Temple's inequality for a linear rotor in an axial field

(a) A linear rotor has H = L² + V with V = (1/2) cos θ − (1/4) cos³θ, in units of its rotational constant. E₀ is its lowest energy with L_z = 2. Enclose E₀ from the mean and variance of H in simple states, with a proved bound on the next level.
(b) As in (a), with V = cos θ − (1/4) cos³θ.
(c) As in (a), with V = 4 cos θ − (1/4) cos³θ.

Bounds are rounded outwards (lower ones down, upper ones up), and energy variances are rounded up. Gaps and percentages come from the rounded numbers as printed.

(a) Writing ψ = f(θ) sin²θ e^(2iϕ) turns H into −∇² + V on f, where ∇²f = f″ + 5f′ cot θ, with weight sin⁵θ, and V gains the constant 6. With c = cos θ ∈ [−1, 1] and the constant 6 included, V = −c³/4 + c/2 + 6.

Let E₁ be the next level in this sector. Without V, level n is n(n + 5). Since
  V − 17/3 = −c³/4 + c/2 + 1/3 = (c + 2/3)²(1/3 − c/4) + (c/6 + 5/27) ≥ 0
min–max gives E₁ ≥ 6 + 17/3 = 35/3.

If E₁ ≥ ρ, then (H − E₀)(H − ρ) ≥ 0, so a state of mean energy η < ρ and variance σ² gives Temple's bounds η − σ²/(ρ − η) ≤ E₀ ≤ η. Take ρ = 35/3.

For f = 1 − c/15, (H − 6)f = c⁴/60 − c³/4 − c²/30 + c/10. Averaging over the normalized measure, ⟨cⁿ⁺²⟩/⟨cⁿ⟩ = (n + 1)/(n + 7) and odd moments vanish, so ⟨c²⟩ = 1/7, ⟨c⁴⟩ = 1/21, ⟨c⁶⟩ = 5/231 and ⟨c⁸⟩ = 5/429. Then
  ‖f‖² = ⟨c²/225 − 2c/15 + 1⟩ = 1/1575 + 1 = 1576/1575
  (f, (H − 6)f) = ⟨−c⁵/900 + c⁴/30 − 223c³/900 − c²/25 + c/10⟩ = 1/630 − 1/175 = −13/3150
  ‖(H − 6)f‖² = ⟨c⁸/3600 − c⁷/120 + 221c⁶/3600 + c⁵/50 − 11c⁴/225 − c³/150 + c²/100⟩ = 1/308880 + 221/166320 − 11/4725 + 1/700 = 167/386100
so η = 6 + (−13/3150)/(1576/1575) = 18899/3152 and σ² = (167/386100)/(1576/1575) − (13/3152)² < 0.000416. Thus E₀ ≥ 18899/3152 − 0.000416/(35/3 − 18899/3152) > 5.995802.

So 5.995802 ≤ E₀ ≤ 5.995876, a gap of 0.0012% of the height above the bottom of the well (6.27). Numerically (uncertified) E₀ ≈ 5.9958530. On the same scale the lower bound misses it by 0.00081%, and the upper by 0.00037%. Weinstein's η − σ, which is first order in σ, gives only E₀ ≥ 5.975479 for this state.

(b) With c = cos θ ∈ [−1, 1] and the constant 6 included, V = −c³/4 + c + 6.

Without V, level n is n(n + 5). Since
  V − 21/4 = −c³/4 + c + 3/4 = (c + 1)[(c + 1)(1/2 − c/4) + 1/4] ≥ 0
min–max gives E₁ ≥ 6 + 21/4 = 45/4.

Take ρ = 45/4.

For f = 1 − c/6, (H − 6)f = c⁴/24 − c³/4 − c²/6. Averaging over the normalized measure, ⟨cⁿ⁺²⟩/⟨cⁿ⟩ = (n + 1)/(n + 7) and odd moments vanish, so ⟨c²⟩ = 1/7, ⟨c⁴⟩ = 1/21, ⟨c⁶⟩ = 5/231 and ⟨c⁸⟩ = 5/429. Then
  ‖f‖² = ⟨c²/36 − c/3 + 1⟩ = 1/252 + 1 = 253/252
  (f, (H − 6)f) = ⟨−c⁵/144 + c⁴/12 − 2c³/9 − c²/6⟩ = 1/252 − 1/42 = −5/252
  ‖(H − 6)f‖² = ⟨c⁸/576 − c⁷/48 + 7c⁶/144 + c⁵/12 + c⁴/36⟩ = 5/247104 + 5/4752 + 1/756 = 1381/576576
so η = 6 + (−5/252)/(253/252) = 1513/253 and σ² = (1381/576576)/(253/252) − (5/253)² < 0.002. Thus E₀ ≥ 1513/253 − 0.002/(45/4 − 1513/253) > 5.97985.

So 5.97985 ≤ E₀ ≤ 5.98024, a gap of 0.0058% of the height above the bottom of the well (6.73). Numerically (uncertified) E₀ ≈ 5.980012. On the same scale the lower bound misses it by 0.0024%, and the upper by 0.0034%. Weinstein's η − σ, which is first order in σ, gives only E₀ ≥ 5.93551 for this state.

(c) With c = cos θ ∈ [−1, 1] and the constant 6 included, V = −c³/4 + 4c + 6.

Without V, level n is n(n + 5). Since
  V − 9/4 = −c³/4 + 4c + 15/4 = (c + 1)[(c + 1)(1/2 − c/4) + 13/4] ≥ 0
min–max gives E₁ ≥ 6 + 9/4 = 33/4.

Take ρ = 33/4.

For f = 1 − c/2, (H − 6)f = c⁴/8 − c³/4 − 2c² + c. Averaging over the normalized measure, ⟨cⁿ⁺²⟩/⟨cⁿ⟩ = (n + 1)/(n + 7) and odd moments vanish, so ⟨c²⟩ = 1/7, ⟨c⁴⟩ = 1/21, ⟨c⁶⟩ = 5/231 and ⟨c⁸⟩ = 5/429. Then
  ‖f‖² = ⟨c²/4 − c + 1⟩ = 1/28 + 1 = 29/28
  (f, (H − 6)f) = ⟨−c⁵/16 + c⁴/4 + 3c³/4 − 5c²/2 + c⟩ = 1/84 − 5/14 = −29/84
  ‖(H − 6)f‖² = ⟨c⁸/64 − c⁷/16 − 7c⁶/16 + 5c⁵/4 + 7c⁴/2 − 4c³ + c²⟩ = 5/27456 − 5/528 + 1/6 + 1/7 = 57703/192192
so η = 6 + (−29/84)/(29/28) = 17/3 and σ² = (57703/192192)/(29/28) − (1/3)² < 0.179. Thus E₀ ≥ 17/3 − 0.179/(33/4 − 17/3) > 5.597.

So 5.597 ≤ E₀ ≤ 5.667, a gap of 0.75% of the height above the bottom of the well (9.39). Numerically (uncertified) E₀ ≈ 5.6441. On the same scale the lower bound misses it by 0.50%, and the upper by 0.24%. Weinstein's η − σ, which is first order in σ, gives only E₀ ≥ 5.243 for this state.